An entropy bound for a polygonal well

(a) A particle in the plane has H = −∇² + N (ħ²/2m = 1), where N = max[|−2x|, |−3x − 3y|]. Enclose its lowest energy E₀.
(b) As in (a), with N = max[|−4x|, |−3x − 3y|].
(c) As in (a), with N = max[|−6x|, |−3x − 3y|].

Bounds are rounded outwards (lower ones down, upper ones up). Percentage gaps come from the rounded numbers as printed.

(a) Cut the polygon N ≤ 1 into triangles from the origin, which come in opposite pairs. Half of the polygon's sides are
  −2x = 1 from (−1/2, 5/6) to (−1/2, 1/6): area 1/6, |∇N|² = 4
  −3x − 3y = 1 from (−1/2, 1/6) to (1/2, −5/6): area 1/6, |∇N|² = 18
So its area is A = 2(1/6 + 1/6) = 2/3, and |∇N|² has the mean μ = 2(2/3 + 3)/(2/3) = 11.

The logarithmic Sobolev inequality and Gibbs's principle give βE₀ ≥ 2 + ln(πβ/Z) for every β > 0, where Z = ∫exp(−βN) = 2A/β². The best β makes the right side 3. The logarithmic Sobolev bound is E₀ ≥ 3(π/(2eA))^(1/3) = 3(3π/(4e))^(1/3) > 2.86.

The state exp(−aN²/2) has the energy μa + √(π/(4a)). The best width of the trial state gives E₀ ≤ 3(πμ/16)^(1/3) = 3(11π/16)^(1/3) < 3.88.

So 2.86 ≤ E₀ ≤ 3.88, a gap of 26% of the upper bound. A grid gives about 3.26 (uncertified).

(b) Half of the polygon's sides are
  −4x = 1 from (−1/4, 7/12) to (−1/4, −1/12): area 1/12, |∇N|² = 16
  −3x − 3y = 1 from (−1/4, −1/12) to (1/4, −7/12): area 1/12, |∇N|² = 18
So its area is A = 2(1/12 + 1/12) = 1/3, and |∇N|² has the mean μ = 2(4/3 + 3/2)/(1/3) = 17.

The logarithmic Sobolev bound is E₀ ≥ 3(π/(2eA))^(1/3) = 3(3π/(2e))^(1/3) > 3.60.

The best width of the trial state gives E₀ ≤ 3(πμ/16)^(1/3) = 3(17π/16)^(1/3) < 4.49.

So 3.60 ≤ E₀ ≤ 4.49, a gap of 20% of the upper bound. A grid gives about 3.87 (uncertified).

(c) Half of the polygon's sides are
  −6x = 1 from (−1/6, 1/2) to (−1/6, −1/6): area 1/18, |∇N|² = 36
  −3x − 3y = 1 from (−1/6, −1/6) to (1/6, −1/2): area 1/18, |∇N|² = 18
So its area is A = 2(1/18 + 1/18) = 2/9, and |∇N|² has the mean μ = 2(2 + 1)/(2/9) = 27.

The logarithmic Sobolev bound is E₀ ≥ 3(π/(2eA))^(1/3) = 3(9π/(4e))^(1/3) > 4.12.

The best width of the trial state gives E₀ ≤ 3(πμ/16)^(1/3) = 3(27π/16)^(1/3) < 5.24.

So 4.12 ≤ E₀ ≤ 5.24, a gap of 21% of the upper bound. A grid gives about 4.48 (uncertified).